Casimir bounds for V₅ as a cubane with a dangling site

Sites 1, 2, 3 are V⁴⁺ (s = 1/2); sites 4, 5 are V³⁺ (s = 1). H = Σ J Sᵢ·Sⱼ over 7 bonds (model values, cm⁻¹):
J = 40 on 1–2, 1–3, 1–4, 2–3, 2–4, 3–4
J = 30 on 4–5
Bound E₀, the lowest of its 72 energies, by splitting H into solvable pieces.

Bounds are rounded outwards (lower ones down, upper ones up). Gaps, the slack and its shares come from the printed numbers.

If H is a sum of pieces, E₀ is at least the sum of their lowest eigenvalues. S(A) sums the spins on the sites A, so S(A)² = Σ s(s+1) + 2Σ Sᵢ·Sⱼ. Two such spins of sizes a and b, coupled to c (written a ⊗ b → c), have S(A)·S(B) = [c(c+1) − a(a+1) − b(b+1)]/2. Images are under the 6 symmetries generated by (2 3) and (1 2).

Minimizing each bond, E₀ ≥ −3×40×(1/2)×(1/2 + 1) − 3×40×(1/2)×(1 + 1) − 30×1×(1 + 1) = −270. That would need S₄·S(1,2,3,5) = −3×1 − 2 = −5, below its minimum −3.5.

A star is a site with some of its neighbours. A linear program shares the couplings among stars:
  20 S₁·S(2,3,4) ≥ −20×(1/2)×(2 + 1) = −30; likewise S₂·S(1,3,4) and S₃·S(1,2,4)
  10 S₄·S(1,2,5) ≥ −10×1×(2 + 1) = −30; likewise S₄·S(1,3,5) and S₄·S(2,3,5)
Pairs in several pieces get their full J: 2×20 = 40 on 1–2; 20 + 2×10 = 40 on 1–4; 3×10 = 30 on 4–5 (and pairs equivalent by symmetry). So E₀ ≥ −3×30 − 3×30 = −180. No weights do better: ⟨Sᵢ·Sⱼ⟩ = −0.5 on 1–2, 1–3, 1–4, 2–3, 2–4, 3–4; −2 on 4–5 obeys all such inequalities at this energy. But it makes S(1,2,3,4)² = 4.25 + 2×(−6×0.5) = −1.75, below its minimum 0.75.

Adding triangles and tetrahedra:
  20 S(1,2,3,4)² ≥ 20×(1/2)×(3/2) = 15
  30 S₄·S₅ ≥ −30×1×(1 + 1) = −60
Subtract the squares' s(s+1) terms, 60×0.75 + 20×2 = 85. So E₀ ≥ 15 − 60 − 85 = −130. Bicliques such as S(1,2)·S(3,4) gain nothing.

S(A)², S(B)² and S(A)·S(B) commute, so mixed pieces are solvable too, bonded or not:
  30 S₄·S(1,2,3,5) + 6 S(1,2,3,5)² is least at 1 ⊗ 5/2 → 3/2: 30×(−3.5) + 6×8.75 = −52.5
  5 S(1,2,3,4)² ≥ 5×(1/2)×(3/2) = 3.75
  −12 S₅·S(1,2,3) + 9 S(1,2,3)² is least at 1 ⊗ 1/2 → 3/2: −12×0.5 + 9×0.75 = 0.75
Pairs in several pieces get their full J: 18 + 12 + 10 = 40 on 1–2; 30 + 10 = 40 on 1–4; 12 − 12 = 0 on 1–5. Subtract the squares' s(s+1) terms, 11×2 + 60×0.75 = 67. So E₀ ≥ −52.5 + 3.75 + 0.75 − 67 = −115.

Any state's mean energy bounds E₀ from above. A collinear state with 4 down frustrates 1–2, 1–3, 2–3 and gives −30 − 3×20 + 3×10 = −60. In a coupled state Sᵢ acts as gᵢS(A) (projection theorem), with g = 1 at first. Joining A to B adds the energy K times the product S(A)·S(B), where K = Σ J gᵢgⱼ over the bonds between them:
  Align S(1,5) to 3/2: g = 1/3 for s = 1/2 and 2/3 for s = 1.
  S₂ with S₃, 1/2 ⊗ 1/2 → 0: product (0 − 0.75 − 0.75)/2 = −0.75, K = 40, energy −30.
  S(1,5) with S₄, 3/2 ⊗ 1 → 1/2: product (0.75 − 3.75 − 2)/2 = −2.5, K = 40×(1/3) + 30×(2/3) = 100/3, energy −250/3.
So E₀ ≤ −30 − 250/3 = −340/3, with S = 1/2 carried by S(1,4,5).

method | certified E₀ | relative gap to −113.72
7 bonds | ≥ −270.00 | 137%
+ 23 stars | ≥ −180.00 | 58%
+ 5 triangles and tetrahedra | ≥ −130.00 | 14%
+ 3 bicliques | ≥ −130.00 | 14%
3 pieces as above | ≥ −115.00 | 1.1%
SDP, ⟨O†O⟩ ≥ 0 for O linear in the spins (4 moments, <0.1 s) | ≥ −145.01 | 28%
SDP, O quadratic (13 moments, <0.1 s) | ≥ −114.17 | 0.40%
collinear | ≤ −60.00 | 47%
coupled | ≤ −113.33 | 0.34%
diagonalization (blocks ≤ 7, <0.1 s) | −113.73 to −113.72 | 0

Uncertified ⟨Sᵢ·Sⱼ⟩, averaged over images, in one of the degenerate ground states (coupled state in brackets): −0.250 (−0.250) on 1–2, −0.301 (−0.278) on 1–4, −1.587 (−1.667) on 4–5. The last split's slack, −113.72 + 115 = 1.28, divides among its pieces by how far their means in that state (from unrounded correlations) exceed their minima:
piece | mean | minimum | share with images
5 S(1,2,3,4)² | 4.72 | 3.75 | 76%
30 S₄·S(1,2,3,5) + 6 S(1,2,3,5)² | −52.317 | −52.5 | 14%
−12 S₅·S(1,2,3) + 9 S(1,2,3)² | 0.87 | 0.75 | 9%
Rounding makes the shares total 99%.

Diagonalization finds S = 1/2 for the ground state. It puts other total spins, led by 3/2, above −96.62, so at least 17.1 cm⁻¹ higher.